Weighted clusters for the spin-1 bilinear-biquadratic model on a bond-depleted triangular lattice, J = (1, 1, 1), b = −1

Spins 1 sit on an infinite triangular lattice with 1/3 of its bonds removed. Its 2D cell has four sites (A, B1, B2, C), and B2(1,0) is B2 shifted by (1,0) cells. Each cell's eight bonds form three symmetry classes:
class 1, J₁ = 1: B1–B2, B1–B2(1,0) (making chains)
class 2, J₂ = 1: A–C, A–C(−1,0) (making chains)
class 3, J₃ = 1: A–B1, A–B1(−1,1), A–B2, A–B2(0,1) (making a connected net)
H = Σ J [Sᵢ·Sⱼ + b (Sᵢ·Sⱼ)²] counts each bond once, with b = −1 and ħ = 1. Bound the ground-state energy per site, e.

Bounds are rounded outwards (lower ones down, upper ones up). Unless stated otherwise, gaps and percentages come from the printed numbers.

Let c₁, c₂, c₃ be the means of ⟨S·S⟩ over each class and q₁, q₂, q₃ those of ⟨(S·S)²⟩ over each class. Then e = 0.5 c₁ + 0.5 c₂ + c₃ − 0.5 q₁ − 0.5 q₂ − q₃. One bond has S·S = −2, −1, 1 at total spin 0, 1, 2, with levels −6, −2, 0. Term by term, e ≥ −2 × 6 = −12.0000.

Any state bounds e from above. These repeat a unit along the given cell vectors, perhaps with commuting or disjoint gates on top, so that interval arithmetic can evaluate them on the infinite lattice.
optimized unit | repeated by | e ≤
four unentangled spins | (1,0) (0,1) | −4.6847
two 10-site clusters | (2,−3) (1,1) | −5.3751
two 10-site clusters joined by six 3-site gates | (2,−3) (1,1) | −5.5470

For Anderson's cluster bound, spread one cell's total couplings, 2 for c₁, 2 for c₂, 4 for c₃, −2 for q₁, −2 for q₂ and −4 for q₃, over the matching terms in a cluster, to make an operator W. Averaged over its symmetry copies, ⟨W⟩ = 4e in the ground state, so e ≥ λ/4 for its lowest eigenvalue λ. The weights can be tuned, and other terms added with weights that cancel over equivalent places, since neither changes that average. These are five of 31 clusters tried with tuned weights, each the best trade-off of bound and simplicity in its size range, except IV, picked as a weaker contrast:
I, a triangle with two of its eight neighbours: A, B1, B2, C, C(−1,0)
II, a class-3 bond with four of its seven neighbours: A, B1, B2, C, B2(1,0), C(−1,0)
III, a class-3 bond with six of its seven neighbours: A, B1, B2, B2(0,1), B1(−1,1), C, B2(1,0), C(−1,0)
IV, a class-2 bond with five of its six neighbours and one further site: A, C, A(1,0), C(1,0), B1, B2(0,1), B2, B1(−1,1)
V, A with its six neighbours and three further sites: A, C(−1,0), C, B1, B2(0,1), B2, B1(−1,1), A(−1,0), B1(−1,0), B2(−1,1)

The table has certified lower bounds on e, with the number of free weights in brackets. The gap is from a row's best bound to the best trial state's energy, relative to 2.8803, that state's depth below the infinite-temperature energy −8/3.
cluster | sites | bonds by class | equal weights | tuned weights | added pair terms | added four-site terms | gap | seconds
I | 5 | 1+2+2 | −6.7458 | none free | none free | none free | 42% | <0.1
II | 6 | 2+2+2 | −6.8081 | −6.2790 (6) | −6.2662 (12) | −6.2650 (18) | 25% | 0.3
III | 8 | 3+2+4 | −6.3095 | −6.0692 (12) | −6.0364 (30) | −6.0292 (102) | 17% | 10
IV | 8 | 2+3+4 | −6.8912 | −6.7567 (6) | −6.7567 (8) | −6.7567 (11) | 42% | 0.6
V | 10 | 4+3+6 | −6.4791 | −6.0386 (10) | −6.0090 (22) | not run | 16% | 20
On V, tuned weights close 47% of the gap from −6.4791 and added pair terms 3.2%. The 6 sites of II beat the 8 of IV by 0.4917.

Number the sites of III from 1 to 8. Each row's terms share its weight evenly.
for | terms | equal weight | mean in a ground state of that W | tuned weight
c₁ | 2–3 | 2/3 | −0.328 | 3.04
c₁ | 2–7 | 2/3 | −1.797 | −1.7
c₁ | 4–5 | 2/3 | −1.851 | 0.66
c₂ | 1–6 | 1 | −1.198 | 1.01
c₂ | 1–8 | 1 | −1.198 | 0.99
c₃ | 1–2 | 1 | −0.261 | 1.36
c₃ | 1–3 | 1 | −0.949 | 1.48
c₃ | 1–4 | 1 | −0.066 | 0.58
c₃ | 1–5 | 1 | −0.066 | 0.58
q₁ | 2–3 | −2/3 | 1.879 | 0.39
q₁ | 2–7 | −2/3 | 3.704 | −2.51
q₁ | 4–5 | −2/3 | 3.851 | 0.12
q₂ | 1–6 | −1 | 2.596 | −1
q₂ | 1–8 | −1 | 2.596 | −1
q₃ | 1–2 | −1 | 1.684 | −1.65
q₃ | 1–3 | −1 | 2.334 | −0.61
q₃ | 1–4 | −1 | 1.676 | −0.87
q₃ | 1–5 | −1 | 1.676 | −0.87
Equal weights let q₁ be 1.879 on 2–3 but 3.851 on the equivalent 4–5. Tuning gives these two terms the weights 0.39 and 0.12, and both means become 2.857 in a mixture of the tuned W's lowest states. For total Sᶻ = 2, 3, 4, 5, 6, W's lowest levels are −24.2811, −24.2811, −24.2811, −23.4558, −20.7802, and no other sector goes below the least of them. With these rounded weights, interval Cholesky factorization proves W ≥ −24.2811, so e ≥ −6.0703. The table's −6.0692 comes from a separate certificate, with the weights tuned to seven decimals.

That optimum still tells apart operators that the lattice makes equivalent. Added terms equalize the sets (a), (b) and (c) in turn, each the best of up to four tried, using eleven of the 18 further free weights.
set | added terms | mean just before its turn | weight
(a) | S·S on 2–6 | 0.118 | −1.17
(a) | S·S on 3–8 | 0.271 | 0.63
(a) | S·S on 4–6 | 0.206 | 0.28
(a) | S·S on 5–8 | 0.206 | 0.22
(a) | S·S on 6–7 | 0.123 | 0.04
(b) | (S·S)² on 2–6 | 1.409 | −1.17
(b) | (S·S)² on 3–8 | 1.521 | 0.44
(b) | (S·S)² on 4–6 | 1.505 | 0.2
(b) | (S·S)² on 5–8 | 1.500 | 0.19
(b) | (S·S)² on 6–7 | 1.459 | 0.34
(c) | (S·S)² on 2–8 | 1.369 | −0.35
(c) | (S·S)² on 3–6 | 1.486 | 0.5
(c) | (S·S)² on 4–8 | 1.426 | −0.09
(c) | (S·S)² on 5–6 | 1.413 | −0.06
The 18 earlier weights are now 2.77, −1.28, 0.51, 0.8, 1.2, 1.41, 1.48, 0.62, 0.49, 0.17, −2.26, 0.09, −1.13, −0.87, −1.42, −0.8, −0.85, −0.93. With this rounding, W ≥ −24.1888, so e ≥ −6.0472, a gain of 0.0231. With unrounded weights, the three steps bring 33%, 41% and 26% of the gain. The table's −6.0364 comes from a separate certificate, with all 30 free weights tuned to seven decimals.

The best lower bound is the table's entry for V with added pair terms, whose certificate isn't printed. So −6.0090 ≤ e ≤ −5.5470, which is 0.8623 to 1.3243 below the unentangled state's −4.6847. Diagonalizing 12 sites with periods (1,1) (1,−2) gives an uncertified −5.7924.
uncertified mean | optimum of cluster V | best trial state | difference × coefficient in e
c₁ | −1.1318 | −0.6713 | 0.2303
c₂ | −1.1969 | −1.0173 | 0.0898
c₃ | −0.3099 | −0.3870 | −0.0771
q₁ | 2.8091 | 2.4049 | 0.2021
q₂ | 2.6212 | 2.3945 | 0.1134
q₃ | 1.8195 | 1.9161 | −0.0966
The last column adds up to 0.4619, which differs from cluster V's gap of 0.4620 owing to rounding.

Retuning cluster III, without added terms, at other values of b gives these bounds, beside some of its uncertified means:
b | e ≥ | q₁ | q₂ | q₃
−1.75 | −9.5545 | 2.85 | 2.62 | 1.95
−1.5 | −8.3854 | 2.85 | 2.63 | 1.92
−1.25 | −7.2227 | 2.86 | 2.65 | 1.88
−0.75 | −4.9288 | 2.85 | 2.66 | 1.77
−0.5 | −3.8085 | 2.82 | 2.66 | 1.69
0 | −1.7265 | 1.91 | 2.40 | 1.47
Used as a trial state at another b, the original ground state has energy e + (0.5 q₁ + 0.5 q₂ + q₃)(b + 1), which can't be below that row's bound. Since e ≤ −5.5470, b = 0 gives 0.5 q₁ + 0.5 q₂ + q₃ ≥ (−1.7265 + 5.5470)/1 ≥ 3.820 and b = −1.75 gives 0.5 q₁ + 0.5 q₂ + q₃ ≤ (−9.5545 + 5.5470)/(−0.75) ≤ 5.344.